A donor in a parabolic dot and a tilted magnetic field

The dot has frequency 2 along an axis at sin²θ = 0.36 to z, and 4 across it, and B = 1 lies along z. In effective atomic units and without spin, H = ½(p + A)² + 5.84x² + 8y² + 4.16z² − 5.76xz − 1/r, with A = (−½y, ½x, 0). Enclose E, the lowest level with even parity under inversion, in the 3D continuum.

Bounds, including intermediate ones, are rounded outwards (lower ones down, upper ones up). Gaps and percentages come from the printed numbers.

Expanded, H = H₀ − 1/r with H₀ = ½p² + 5.965x² + 8.125y² + 4.16z² − 5.76xz + ½L_z. Its normal modes have Ω⁶ − 37Ω⁴ + 392.32Ω² − 1024 = 0, or Ω = 1.970, 3.650 and 4.449. So its spectrum in the sector starts at E₀ ≈ 5.035.

By the diamagnetic inequality, 0.195(p + A)² − 1/r ≥ −0.5/0.39. The rest of H is at least 3.921, so E ≥ 2.638. Giving 0.195p² to the attraction puts its level n = 1 at −0.5/0.39. Then H₀ − 0.195p² has Ω⁶ − 22.765Ω⁴ + 145.335Ω² − 225.325 = 0, or Ω = 1.5126, 2.7785 and 3.5717, so it's at least 3.931. Together, E ≥ 2.648. From above, the trial function e^(−λr) with nℓ, m = 1s, 0 has ⟨H⟩ = 0.5λ² − λ + 18.25/λ², and λ = 2.8 gives E ≤ 3.448.

To prove E ≥ ε, show that H − ε has no negative eigenvalue. For a share t of the kinetic energy, write H − ε = [t(p² + λ²)/2 − 1/r] + W. The bracket is diagonal in the Sturmians, which are Coulomb functions with the common exponent λ and ⟨1/r⟩ = 1. Its entries are tλn − 1, with n = radial nodes + ℓ + 1, so only the first few are negative. If W ≥ 0, then W ≥ WP(PWP)⁻¹PW for any projector P (Aronszajn), and with P on a few Sturmians that leaves a finite matrix. For one function φ, with w = ⟨s, Wφ⟩ on each Sturmian s, the determinant changes sign, so that one negative eigenvalue is lifted, if ⟨φ, Wφ⟩ + Σw²/(tλn − 1) < 0. Sturmians left out of a table have w = 0.

Take t = 0.2512, λ = 3.5 and ε = 2.816. Then H₀ − 0.1256p² has Ω⁶ − 27.8312Ω⁴ + 219.459Ω² − 423.013 = 0, or Ω = 1.6898, 3.1135 and 3.9092, so it's at least 4.3562. That is at least ε + tλ²/2 = 4.3546, so W ≥ 0. For the single Sturmian φ with nℓ, m = 1s, 0, which L_z annihilates,
  Wφ = [2.6208/r − 8.941 + 5.965x² + 8.125y² + 4.16z² − 5.76xz]φ.
The table has each operator's element between s and φ at λ = 1. By scaling, w is their sum with the weights −8.941/3.5 ≈ −2.5546, 5.965/3.5³ ≈ 0.13913, 8.125/3.5³ ≈ 0.18950, 4.16/3.5³ ≈ 0.097026 and −5.76/3.5³ ≈ −0.13434, plus 2.6208 for s = φ.
s (nℓ, m) | overlap | x² | y² | z² | xz | w | tλn − 1 | w²/(tλn − 1)
1s, 0 | 1 | 1 | 1 | 1 | 0 | 0.4919 | −0.1208 | −2.003
2s, 0 | −√2/2 | −3√2/2 | −3√2/2 | −3√2/2 | 0 | 0.9034 | 0.7584 | 1.076
3s, 0 | 0 | √3 | √3 | √3 | 0 | 0.7373 | 1.6376 | 0.3320
3d, 2 | 0 | 3/2 | −3/2 | 0 | 0 | −0.07556 | 1.6376 | 0.0035
3d, 1 | 0 | 0 | 0 | 0 | −3/2 | 0.2015 | 1.6376 | 0.02479
3d, 0 | 0 | −√6/2 | −√6/2 | √6 | 0 | −0.1648 | 1.6376 | 0.01658
3d, −1 | 0 | 0 | 0 | 0 | 3/2 | −0.2015 | 1.6376 | 0.02479
3d, −2 | 0 | 3/2 | −3/2 | 0 | 0 | −0.07556 | 1.6376 | 0.0035
4s, 0 | 0 | −1/2 | −1/2 | −1/2 | 0 | −0.2128 | 2.5168 | 0.01799
4d, 2 | 0 | −√6/4 | √6/4 | 0 | 0 | 0.03085 | 2.5168 | 3.8e-4
4d, 1 | 0 | 0 | 0 | 0 | √6/4 | −0.08227 | 2.5168 | 0.0027
4d, 0 | 0 | 1/2 | 1/2 | −1 | 0 | 0.06729 | 2.5168 | 0.0018
4d, −1 | 0 | 0 | 0 | 0 | −√6/4 | 0.08227 | 2.5168 | 0.0027
4d, −2 | 0 | −√6/4 | √6/4 | 0 | 0 | 0.03085 | 2.5168 | 3.8e-4
The last column and ⟨φ, Wφ⟩ = 0.4919 add up to −0.0040 < 0. That lifts the bracket's only negative entry, so E ≥ 2.816.

Now P takes all Sturmians with n ≤ N. The upper bound is Rayleigh–Ritz's in the same shells, with its own λ, and both are checked in interval arithmetic.
N | functions | λ | t | lower | upper | gap/binding | seconds, given λ
1 | 1 | 3.5 | 0.2512 | 2.817 | 3.45 | 0.29 | 0.03
2 | 2 | 5 | 0.146 | 2.827 | 3.05 | 0.10 | 0.02
3 | 8 | 4 | 0.2058 | 2.8392 | 2.920 | 0.037 | 0.03
5 | 29 | 4 | 0.2055 | 2.84333 | 2.8479 | 0.0021 | 0.05
7 | 72 | 6 | 0.1064 | 2.84377 | 2.84407 | 1.4e-4 | 0.1
10 | 190 | 8 | 0.06339 | 2.843863 | 2.8438872 | 1.1e-5 | 0.6
14 | 504 | 8 | 0.063 | 2.843884218 | 2.843884295 | 3.5e-8 | 0.9
With E₀ ≈ 5.03483081104, the binding energy obeys 2.190946516 ≤ E₀ − E ≤ 2.190946594, and relative gaps use its lower end. The earlier lower bounds fall short of the best upper one by 9.4% (diamagnetic inequality), 8.9% (shared kinetic energy) and 1.3% (one-function projection). For a host like CdTe (mass 0.1, permittivity 10) the energy unit is 27.2 meV, so this level lies about 59.6 meV below E₀ at 23.5 T.

Keeping only the lowest angular momenta, at N = 10 and the same λ, with t searched afresh:
max ℓ | its weight in ψ at N = 14 (uncertified) | lower | upper
0 | 0.98300 | 2.833 | 2.96
2 | 0.01666 | 2.84369 | 2.8479
4 | 3.3e-4 | 2.843841 | 2.84403
6 | 7.5e-6 | 2.843860 | 2.8438912

The best Ritz function's moments (uncertified), with the first trial's in brackets, are ⟨1/r⟩ ≈ 2.40 (2.80), ⟨x²⟩ ≈ 0.126 (0.128), ⟨y²⟩ ≈ 0.104 (0.128), ⟨z²⟩ ≈ 0.145 (0.128), ⟨xz⟩ ≈ 0.0300 (0) and ⟨L_z⟩ ≈ −0.00262 (0).

Other levels, bounded the same way:
sector | level | lower | upper | level − E ≥ | ≤
odd ℓ | 1 | 5.7514 | 5.7515 | 2.9075 | 2.9077

Varying B:
B | E₀ | binding at least | at most
0.35 | 5.004 | 2.1851 | 2.1852
0.7 | 5.017 | 2.1875 | 2.1876
1 | 5.035 | 2.1909 | 2.1910
1.4 | 5.068 | 2.1972 | 2.1973